Necessary and sufficient conditions for the well 1/sinh(r) to bind

In the continuum in three dimensions, H = −∇² − g v(r) (ħ = 1, mass ½), with v(r) = 1/sinh(r). For angular momenta ℓ = 0, 1, 2, 4, 5, 6 and 12, bound the coupling at which the first bound state appears.

Bounds and their coefficients are rounded outwards (lower bounds down, sufficient couplings up). The table of lower bounds and the errors come from the printed numbers.

With t = ln r and λ = ℓ + ½, a sector binds exactly when some w(t), which stands for √r times the radial function, has ∫(w′² + λ²w²) dt < g∫q w² dt, where q = r²v. Hölder's inequality and the sharp Sobolev inequality on the line then require g^p I(p) ≥ C(2λ)^(2p−1), with I(p) = ∫q^p dt and C = p^p Γ(p)²/((p − 1)^(p−1) Γ(2p)) (Glaser–Martin–Grosse–Thirring). p = 1 is Bargmann's condition.

I(1) = ∫ r/sinh(r) dr ≈ 2.46740, so g ≥ 0.81056λ
I(5/4) = ∫ r^(3/2)/(sinh(r))^(5/4) dr ≈ 2.20523, so g ≥ 1.3696λ^(6/5)
I(3/2) = ∫ r²/(sinh(r))^(3/2) dr ≈ 2.02732, so g ≥ 1.5942λ^(4/3)
I(2) = ∫ r³/sinh²(r) dr ≈ 1.80309, so g ≥ 1.7198λ^(3/2)
I(3) = ∫ r⁵/sinh³(r) dr ≈ 1.58771, so g ≥ 1.6552λ^(5/3)
I(4) = ∫ r⁷/sinh⁴(r) dr ≈ 1.50037, so g ≥ 1.5503λ^(7/4)
I(6) = ∫ r¹¹/sinh⁶(r) dr ≈ 1.47644, so g ≥ 1.3981λ^(11/6)
p → ∞ is Hardy's bound. q peaks at r ≈ 1.91, where dq/dr = 2r/sinh(r) − r² cosh(r)/sinh²(r) vanishes, and q ≤ 1.1047 gives g ≥ 0.90522λ².

The resulting lower bounds on g are:
ℓ | p = 1 | 5/4 | 3/2 | 2 | 3 | 4 | 6 | ∞
0 | 0.405 | 0.596 | 0.6326 | 0.608 | 0.521 | 0.460 | 0.392 | 0.226
1 | 1.21 | 2.22 | 2.73 | 3.15 | 3.253 | 3.15 | 2.94 | 2.03
2 | 2.02 | 4.11 | 5.40 | 6.79 | 7.62 | 7.705 | 7.50 | 5.65
4 | 3.64 | 8.32 | 11.8 | 16.4 | 20.3 | 21.55 | 22.034 | 18.3
5 | 4.45 | 10.5 | 15.4 | 22.1 | 28.3 | 30.6 | 31.83 | 27.3
6 | 5.26 | 12.9 | 19.3 | 28.5 | 37.4 | 41.0 | 43.23 | 38.2
12 | 10.1 | 28.3 | 46.2 | 76.0 | 111 | 128 | 143.3 | 141

As v never rises, the s wave also needs √g ∫√v dr ≥ π/2 (Calogero–Cohn), and ∫√v dr ≈ 3.70815 gives g ≥ 0.179.

Any trial w gives a sufficient coupling, the left side's integral over the right's. Calogero's has a kink at r = R, and the Sobolev optimizers are smooth.
ℓ = 0: √min(r/R, R/r) with R = 1.6 gives 1/1.3127, or 0.762. √sech(ln(r/1.5)) gives (3π/8)/1.83055, or 0.6436.
ℓ = 1: min(r/R, R/r)^(3/2) with R = 1.8 gives 3/0.64456, or 4.66. sech²(3 ln(r/1.6)/4) gives (24/5)/1.45087, or 3.309.
ℓ = 2: min(r/R, R/r)^(5/2) with R = 1.8 gives 5/0.41692, or 12.00. sech³(5 ln(r/1.7)/6) gives (64/7)/1.17797, or 7.762.
ℓ = 4: min(r/R, R/r)^(9/2) with R = 1.9 gives 9/0.24070, or 37.4. sech⁵(9 ln(r/1.8)/10) gives (1536/77)/0.902835, or 22.095.
ℓ = 5: min(r/R, R/r)^(11/2) with R = 1.9 gives 11/0.19818, or 55.6. sech⁵(11 ln(r/1.8)/10) gives (512/21)/0.761309, or 32.026.
ℓ = 6: min(r/R, R/r)^(13/2) with R = 1.8 gives 13/0.16792, or 77.5. sech⁸(13 ln(r/1.8)/16) gives (32768/935)/0.801945, or 43.702.
ℓ = 12: min(r/R, R/r)^(25/2) with R = 1.8 gives 25/0.087885, or 285. sech⁸(25 ln(r/1.9)/16) gives (163840/2431)/0.440132, or 153.2.

A validated node count gives the true thresholds, and relative errors are measured from the middle of its interval. The table has them for the better upper bound and for the best finite p above. Its last columns share out the latter's loss, unless that is negligible, between the two inequalities, in the true state (uncertified).
ℓ | between | upper bound's error | p | its error | Hölder's share | Sobolev's
0 | 0.64140 and 0.64141 | 0.34% | 3/2 | 1.4% | 82% | 18%
1 | 3.2893 and 3.2894 | 0.60% | 3 | 1.1% | 69% | 31%
2 | 7.7430 and 7.7431 | 0.24% | 4 | 0.49% | 70% | 30%
4 | 22.0750 and 22.0751 | 0.090% | 6 | 0.19% | 71% | 29%
5 | 31.9554 and 31.9555 | 0.22% | 6 | 0.39% | 63% | 37%
6 | 43.6459 and 43.6460 | 0.13% | 6 | 0.95% | 58% | 42%
12 | 151.80 and 151.81 | 0.92% | 6 | 5.6% | 54% | 46%